Bottom of the lowest band, from local energies, in a centred rectangular lattice with plane group cm

A particle in the infinite continuum has H = −∇² + V, where

V = 5 C₁ + 5 C₂ + 2.5 C₃
C₁ = cos x cos y
C₂ = cos x sin y
C₃ = cos 2y

The coordinates are the phases bᵢ·r of the conventional cell's reciprocal basis, so ∇² = ∂x² + 1.5∂y², with energies in units of ħ²b₁²/2m. Reciprocal vectors G = (h, j) have integer entries with h + j even, and |G|² = h² + 1.5j². Bound the least energy E₀, which is measured from V's mean.

Bounds are rounded outwards (lower ones down, upper ones up). Percentages come from the printed numbers.

Term by term V ≥ −(5×1 + 5×1 + 2.5×1) = −12.5, and subdividing the cell proves V ≥ v = −8.33. To improve on E₀ ≥ −8.33, write H = (∇ + ∇S)†·(∇ + ∇S) + ε, with S real and periodic. Here ε = V + ∇²S − |∇S|² is the local energy of exp(−S). The first term is nonnegative and annihilates exp(−S), so min ε ≤ E₀ ≤ max ε (Barta).

Build S from C₁, C₂ and C₃. Each symmetrized wave C below has −∇²C = tC, so its coefficient in ∇Cᵢ·∇Cⱼ is that in CᵢCⱼ times (tᵢ + tⱼ − t)/2.

wave | t | size at most
C₁ | 2.5 | 1
C₂ | 2.5 | 1
C₃ | 6 | 1
C₄ = cos 2x | 4 | 1
C₅ = sin 2y | 6 | 1
C₆ = cos 2x cos 2y | 10 | 1
C₇ = cos 2x sin 2y | 10 | 1
C₈ = cos x cos 3y | 14.5 | 1
C₉ = cos x sin 3y | 14.5 | 1
C₁₀ = cos 4y | 24 | 1

C₁² = 1/4 + (1/4) C₄ + (1/4) C₃ + (1/4) C₆, so |∇C₁|² = 5/8 + (1/8) C₄ − (1/8) C₃ − (5/8) C₆
C₁C₂ = (1/4) C₅ + (1/4) C₇, so ∇C₁·∇C₂ = −(1/8) C₅ − (5/8) C₇
C₁C₃ = (1/2) C₁ + (1/2) C₈, so ∇C₁·∇C₃ = (3/2) C₁ − (3/2) C₈
C₂² = 1/4 + (1/4) C₄ − (1/4) C₃ − (1/4) C₆, so |∇C₂|² = 5/8 + (1/8) C₄ + (1/8) C₃ + (5/8) C₆
C₂C₃ = −(1/2) C₂ + (1/2) C₉, so ∇C₂·∇C₃ = −(3/2) C₂ − (3/2) C₉
C₃² = 1/2 + (1/2) C₁₀, so |∇C₃|² = 3 − 3 C₁₀

For S = s₁C₁ + s₂C₂ + s₃C₃, ε has mean −0.625 s₁² − 0.625 s₂² − 3 s₃², and its terms include C₁ times 5 − 2.5 s₁ − 3 s₁s₃, C₂ times 5 − 2.5 s₂ + 3 s₂s₃ and C₃ times 2.5 − 6 s₃ + 0.125 s₁² − 0.125 s₂².

The coefficients 2, 2 and 5/12 would make ∇²S cancel V. Tuned for a term-by-term estimate, S = 0.84 C₁ + 0.43 C₃ gives
ε = −0.9957 + 1.8164 C₁ + 5 C₂ + 0.0082 C₃ − 0.0882 C₄ + 0.441 C₆ + 1.0836 C₈ + 0.5547 C₁₀.
The waves add up to at most 8.993 in size, so E₀ ≥ −9.99, which is no better than v.

Tuned for the true minimum, S = 0.7 C₁ + 1.3 C₂ + 0.13 C₃ gives
ε = −1.4132 + 2.977 C₁ + 2.257 C₂ + 1.57 C₃ − 0.2725 C₄ + 0.2275 C₅ − 0.75 C₆ + 1.1375 C₇ + 0.273 C₈ + 0.507 C₉ + 0.0507 C₁₀.
Subdivision proves −4.35 ≤ ε ≤ 4.2 everywhere.

Since min ε is concave in S, it can be maximized numerically, and then proved by subdivision. The listed waves join S in order of their terms' sizes in the last ε above. The shortfall is measured from the upper end of −3.7881 ≤ E₀ ≤ −3.7880, which Ritz's method and a Schur complement give in 464 fully symmetric functions (the ground state is positive, so it has that symmetry).

waves in S | rounded coefficients of C₁, C₂, C₃ | E₀ ≥ | relative shortfall | time
C₁, C₂ and C₃ | 0.70, 1.3, 0.13 | −4.331 | 14% | 24 ms
+ C₆, C₇ | 0.83, 1.5, 0.13 | −4.094 | 8.1% | 38 ms
+ C₄, C₈, C₉ | 0.90, 1.5, 0.22 | −3.966 | 4.7% | 51 ms
+ C₅, C₁₀ | 0.96, 1.6, 0.19 | −3.935 | 3.9% | 73 ms
+ 10 more from the previous row's ε | 1.1, 1.8, 0.24 | −3.831 | 1.1% | 0.2 s
+ 20 more from the previous row's ε | 1.1, 1.9, 0.24 | −3.801 | 0.34% | 1.0 s

Add one wave to C₁, C₂ and C₃ and optimize again, for six of the seven others. C₆ with a rounded coefficient of −0.035 gives E₀ ≥ −4.247 (removing 15% of the shortfall), C₇ with 0.041 gives −4.269 (11%) and C₈ with 0.010 gives −4.304 (5.0%). C₄, C₅ and C₉ each remove little or nothing.

Second-order perturbation theory gives −5²×(1/4)/2.5 − 5²×(1/4)/2.5 − 2.5²×(1/2)/6 ≈ −5.521, which is provably too low, by about 46% of |E₀|.